Magnetization steps of spins 3/2 on a sawtooth ring of 6 triangles

All 12 sites have spin s = 3/2. H = Σ J Sᵢ·Sⱼ over 18 bonds:
J = 4 on 1–2, 1–12, 2–3, 3–4, 4–5, 5–6, 6–7, 7–8, 8–9, 9–10, 10–11, 11–12
J = 1 on 1–3, 1–11, 3–5, 5–7, 7–9, 9–11
Bound the lowest energy E(S) of each total spin. With M the total Sᶻ, which M are provably the ground state's in H − hM?

Bounds on E(S) are rounded outwards (lower ones down, upper ones up). Gaps, steps and percentages come from the printed numbers.

The polarized state has E(18) = 12×9 + 6×2.25 = 121.5. A magnon Σ uᵢS⁻ᵢ lowers this by ε if εuᵢ = Σⱼ J sⱼ(uᵢ − uⱼ). Here Σⱼ J sⱼ is 15 on {1,3,5,7,9,11} and 12 on {2,4,6,8,10,12}, which leads to ε(ε − 12)(ε − 18)(ε − 24)(ε² − (51/2)ε + 54)²(ε² − (57/2)ε + 162)² = 0. The largest ε is 24. With each spin split into 2s spins 1/2, magnons are bosons whose hard cores and SᶻSᶻ repulsion (J > 0) only raise the energy, so E(18 − k) ≥ 121.5 − 24k, and ε is the saturation field. A mode with this ε has u = 1 on {1,3,5,7,9,11} and −1 on {2,4,6,8,10,12}.

For S = 5, split H − 9.3M into solvable pieces and their symmetry images, whose minima add up to a lower bound. S(A) sums the spins on the sites A, and a ⊗ b → c gives the sizes of two spins and of their sum. M′ is a piece's own M:
  2.4 S₁·S₂ − 2.4M′ is least at 3/2 ⊗ 3/2 → 0: 2.4×(−3.75) − 2.4×0 = −9 [12 images]
  0.6 S₁·S(2,12) − 1.5M′ is least at 3/2 ⊗ 3 → 3/2: 0.6×(−6) − 1.5×(3/2) = −5.85; likewise S₃·S(2,4), S₅·S(4,6), S₇·S(6,8), S₉·S(8,10) and S₁₁·S(10,12)
  0.5 S(1,2,3)² − 1.5M′ is least at spin 1/2: 0.5×0.75 − 1.5×(1/2) = −0.375; likewise S(1,11,12)², S(3,4,5)², S(5,6,7)², S(7,8,9)² and S(9,10,11)²
Bonds in several pieces get their full J: 2.4 + 1 + 0.6 = 4 on 1–2 (and bonds equivalent by symmetry). The pieces' fields total 2×2.4 + 3×1.5 = 9.3 on every site. Subtract the squares' s(s+1) terms, 33.75. The sum is −12×9 − 6×5.85 − 6×0.375 − 33.75 = −179.1, so at M = S, E(S) ≥ −179.1 + 9.3S.

A moment bound minimizes ⟨H⟩ requiring only ⟨O†O⟩ ≥ 0 for spin polynomials O of a given degree (at degree 3, scalars and vectors on connected sites), and that S² acts as S(S+1) in the moments used. From degree 2 it also uses two facts about a sector's lowest state: ⟨[H, Sᵢ·Sⱼ×Sₖ]⟩ = 0, and ⟨[O, [H, O]]⟩ ≥ 0 for O = Σ c Sᵢ·Sⱼ. At S = 5 the sizes are 9 (<0.1 s), 223 (0.3 s) and 821 (1 s) moments. Certified bounds on E(S), with the pieces retuned for each S:
S | multiplets | magnons ≥ | pieces ≥ | degree 1 ≥ | degree 2 ≥ | degree 3 ≥ | trial ≤
17 | 11 | 97.50 | 96.00 | 46.49 | 96.14 | 97.47 | 97.50
16 | 66 | 73.50 | 70.50 | 23.83 | 72.10 | 73.76 | 73.98
15 | 286 | 49.50 | 45.00 | 2.49 | 49.39 | 51.05 | 51.49
14 | 989 | 25.50 | 20.16 | −17.51 | 28.00 | 29.75 | 30.37
13 | 2871 | 1.50 | −3.00 | −36.17 | 7.94 | 9.79 | 10.54
12 | 7216 | −22.50 | −25.50 | −53.51 | −10.77 | −8.85 | −8.03
11 | 16,016 | −46.50 | −44.00 | −69.51 | −28.13 | −26.18 | −25.32
10 | 31,812 | −70.50 | −61.36 | −84.17 | −44.14 | −42.18 | −41.30
9 | 57,068 | −94.50 | −78.00 | −97.51 | −58.79 | −56.85 | −55.96
8 | 93,016 | −118.50 | −93.50 | −109.51 | −72.07 | −70.19 | −69.29
7 | 138,216 | −142.50 | −109.00 | −120.17 | −83.96 | −82.17 | −81.28
6 | 187,396 | −166.50 | −123.30 | −129.51 | −94.45 | −92.79 | −91.91
5 | 231,308 | −190.50 | −132.60 | −137.51 | −103.53 | −102.02 | −101.17
4 | 258,192 | −214.50 | −139.50 | −144.17 | −111.16 | −109.85 | −109.01
3 | 256,816 | −238.50 | −139.50 | −149.51 | −117.31 | −116.20 | −115.41
2 | 220,286 | −262.50 | −139.50 | −153.51 | −121.92 | −121.02 | −120.34
1 | 149,226 | −286.50 | −139.50 | −156.17 | −124.92 | −124.21 | −123.74
0 | 52,844 | −310.50 | −139.50 | −157.51 | −126.38 | −125.73 | −125.40

Relative to the spectrum's width, about 121.5 + 125.4 = 246.9, the worst gaps to the trial energies are 75% for magnons (at S = 0), 13% for pieces (at S = 5), 21% for degree 1 (at S = 17), 1.2% for degree 2 (at S = 10) and 0.36% for degree 3 (at S = 8).

M = S is lowest wherever its trial energy − hS is below the lower bound − hS′ of every other spin S′. That proves these steps below saturation:
  M = 0 between h = 0 and −124.21 + 125.4 = 1.19
  M = 1 between h = −123.74 + 125.73 = 1.99 and −121.02 + 123.74 = 2.72
  M = 2 between h = −120.34 + 124.21 = 3.87 and −116.2 + 120.34 = 4.14
  M = 14 between h = 30.37 − 9.79 = 20.58 and 51.05 − 30.37 = 20.68
  M = 15 between h = 51.49 − 29.75 = 21.74 and 73.76 − 51.49 = 22.27
  M = 16 between h = 73.98 − 51.05 = 22.93 and 97.5 − 73.98 = 23.52
  M = 17 between h = 97.5 − 73.76 = 23.74 and 121.5 − 97.5 = 24
The widest of these, at M = 0, spans 5.0% of the saturation field. The table leaves M = 3, 4, 5, 6, 7, 8, 9, 10, 11, 12 and 13 undecided.